Delsarte–Yudin bounds for 33 particles on the sphere S² with the Riesz repulsion 1/r⁶

N = 33 classical particles lie on the unit sphere in ℝ³, and r is the chord between two. The energy E sums 1/r⁶ over all 528 pairs, and E₀ is its minimum.

Bounds are rounded outwards (lower ones down, upper ones up). Gaps come from the printed bounds, and shares of the gap are rounded so that they add up.

With t = x·y = 1 − r²/2, a pair has f(t) = 1/(2 − 2t)³. The zonal polynomials of S² are P₁ = t, P₂ = (3t² − 1)/2, P₃ = (5t³ − 3t)/2, P₄ = (35t⁴ − 30t² + 3)/8, P₅ = (63t⁵ − 70t³ + 15t)/8, P₆ = (231t⁶ − 315t⁴ + 105t² − 5)/16, … By the addition theorem, each structure factor S_k = 1 + (2/33) Σ_pairs P_k(t) is a sum of squares. For h = Σ c_k P_k,
E = 544.5 c₀ − 16.5 h(1) + Σ_pairs (f − h) + 16.5 Σ_(k≥1) c_k S_k,
so E₀ ≥ 544.5 c₀ − 16.5 h(1) if h ≤ f and c₁, c₂, … ≥ 0.

Where should h touch f? The uniform moments are ⟨t^j⟩ = 0, 1/3, 0, 1/5, 0, 1/7, 0, 1/9, 0, … If S₁ to S_m vanished, a particle's 32 partners would have Σ t^j = 33⟨t^j⟩ − 1 = −1, 10, −1, 28/5, −1, 26/7, −1, 8/3, −1, … up to j = m. Rule m, the Gauss or Radau quadrature for these sums, puts w partners at each root t of a polynomial. As f's derivatives are nonnegative, its Hermite interpolant there is an h ≤ f. Each has c_k ≥ 0, and proves E₀ ≥ 16.5 Σ w f. The last column is the rule's own 1 + Σ w P_(m+1)(t), which no real configuration can make negative. All entries are calculated from the unrounded t and w.
m | polynomial | t (w) | f(t) | lower bound | S_(m+1)
1 | 32t + 1 | −1/32 (32) | 0.1140 | 60 | −15
2 | (t + 1)(31t − 9) | −1 (7.98), 9/31 (24.03) | 0.01563, 0.3497 | 140 | −16
3 | 29t² + 2t − 9 | −0.593 (15.91), 0.524 (16.09) | 0.03094, 1.157 | 315 | −11
4 | (t + 1)(45t² − 14t − 9) | −1 (3.52), −0.318 (16.26), 0.629 (12.22) | 0.01563, 0.05460, 2.449 | 509 | −11
5 | 40t³ + 5t² − 22t − 1 | −0.785 (8.74), −0.045 (14.04), 0.705 (9.21) | 0.02198, 0.1095, 4.879 | 770 | −7.7
6 | (t + 1)(245t³ − 65t² − 105t + 13) | −1 (1.95), −0.599 (10.26), 0.119 (12.22), 0.745 (7.57) | 0.01563, 0.03059, 0.1828, 7.537 | 983 | −7.2
7 | 595t⁴ + 140t³ − 450t² − 60t + 39 | −0.871 (5.32), −0.387 (10.03), 0.252 (10.26), 0.772 (6.4) | 0.01907, 0.04682, 0.2984, 10.49 | 1166 | −4.5
8 | (t + 1)(273t⁴ − 28t³ − 182t² + 12t + 13) | −1 (1.17), −0.751 (6.58), −0.252 (9.39), 0.322 (9), 0.783 (5.85) | 0.01563, 0.02329, 0.06376, 0.4009, 12.24 | 1254 | −2.3
9 | 168t⁵ + 105t⁴ − 140t³ − 70t² + 20t + 5 | −0.932 (2.89), −0.646 (6.42), −0.181 (8.6), 0.348 (8.4), 0.786 (5.69) | 0.01734, 0.02802, 0.07591, 0.4502, 12.79 | 1277.5 | 3.3
At m = 10, the rule has a root outside (−1, 1). Rule 9 has S₁₁ = 8.6, S₁₂ = −2.4, S₁₃ = −2.0, S₁₄ = 1.5, S₁₅ = −0.38.

For an explicit h of degree 5, round the nodes to −0.8, −0.8, 0, 0, 0.7, 0.7 (doubled where h is tangent). Calculated unrounded and shown to 4 decimals, f's divided differences are
order 0: 0.0214, 0.0214, 0.125, 0.125, 4.6296, 4.6296
order 1: 0.0357, 0.1295, 0.375, 6.4352, 46.2963
order 2: 0.1172, 0.3069, 8.6574, 56.9444
order 3: 0.2372, 5.567, 68.9815
order 4: 3.5532, 42.2763
order 5: 25.8154
h = 0.0214 + 0.0357(t + 0.8) + 0.1172(t + 0.8)² + 0.2372(t + 0.8)²t + 3.5532(t + 0.8)²t² + 25.8154(t + 0.8)²t²(t − 0.7)
= 0.125 + 0.375t − 8.7946t² − 6.4691t³ + 26.7871t⁴ + 25.8154t⁵
= 2.5509 + 7.5573 P₁ + 9.4438 P₂ + 8.8859 P₃ + 6.1228 P₄ + 3.2781 P₅.
Here f − h = (t + 0.8)²t²(t − 0.7)² f⁽⁶⁾(ξ)/720 ≥ 0, h(1) = 37.8388 and E₀ ≥ 764.

Rule 9 violates S₁₂ ≥ 0. Linear programs go further, with h ≤ f proved in interval arithmetic.
degree | k > 9 held at S_k ≈ 0 | nearest shells t (w) with w ≥ 0.01, uncertified | lower bound | next S_k ≤ −0.002 (k ≤ 28) | seconds
12 | 12 | −0.172 (8.41), 0.35 (8.34), 0.786 (5.68) | 1278.7 | S₁₃ = −4.4 | 0.06
13 | 12, 13 | −0.114 (6.59), 0.357 (8.07), 0.787 (5.65) | 1282.3 | S₁₄ = −3.5 | 0.06
14 | 12, 13, 14 | 0.009 (3.72), 0.368 (7.57), 0.787 (5.62) | 1285.8 | S₁₅ = −3.5 | 0.07
15 | 12, 13, 14, 15 | 0.153 (3.35), 0.389 (6.41), 0.788 (5.58) | 1289.5 | S₁₆ = −2.4 | 0.07
28 | 12, 13, 14, 15, 16, 17, 20, 23, 24, 25, 26 | 0.249 (4.74), 0.421 (4.38), 0.789 (5.54) | 1292.4 | – | 0.09

The best of 1000 numerical descents has, numerically, the point group Cs and 20 kinds of site, with t from −0.999 to 0.826. Its verified energy gives 1292.4 ≤ E₀ ≤ 1355.9. Relative to the upper bound, the gap is 96% at degree 1, 90% at 2, 77% at 3, 62% at 4, 43% at 5, 28% at 6, 14% at 7, 7.5% at 8, 5.8% at 9, 5.7% at 12, 5.4% at 13, 5.2% at 14, 4.9% at 15 and 4.7% at 28.

Of the remaining gap of 63.5, Σ (f − h) supplies 56.4% (all shares are uncertified, and from unrounded values). Here the trial's pairs are assigned to the relaxed optimum's nearest shell in t, for the first 7 of 11:
r | partners, relaxed | partners, trial | share of gap
0.650 | 5.54 | 5.7 | 54.2%
1.076 | 4.38 | 4.24 | 1.7%
1.225 | 4.74 | 5.03 | 0.4%
1.525 | 6.00 | 5.21 | 0.1%
1.660 | 3.32 | 3.64 | under 0.1%
1.755 | 0.43 | 1.33 | under 0.1%
1.837 | 4.04 | 2.3 | under 0.1%
The S_k supply 43.6%, with 15.0% from those that the next table leaves out. Forbidding P_k at degree 28 adds the last column to the relative gap. A 0 means zero within the solvers' tolerance.
k | c_k | relaxed S_k | trial S_k | share of gap | loss
1 | 19.4 | 0 | 0.00017 | 0.1% | 94%
2 | 26.9 | 0 | 0.0013 | 1.0% | 89%
5 | 20.7 | 0 | 0.010 | 5.4% | 50%
7 | 7.98 | 0 | 0.023 | 4.7% | 19%
8 | 3.51 | 0 | 0.029 | 2.7% | 7.9%
9 | 0.955 | 0 | 0.36 | 9.0% | 1.6%
10 | 0 | 5.0 | 5.2 | 0% | 0
11 | 0 | 4.1 | 2.3 | 0% | 0
12 | 0.312 | 0 | 0.70 | 5.7% | 0.53%

No slack term can exceed the gap, so a ground state has every r ≥ 0.45 (by interval bounds on the last f − h; the trial's least is 0.590) and S₁ ≤ 63.5/(16.5c₁) ≤ 0.20, or |Σx| ≤ 2.6.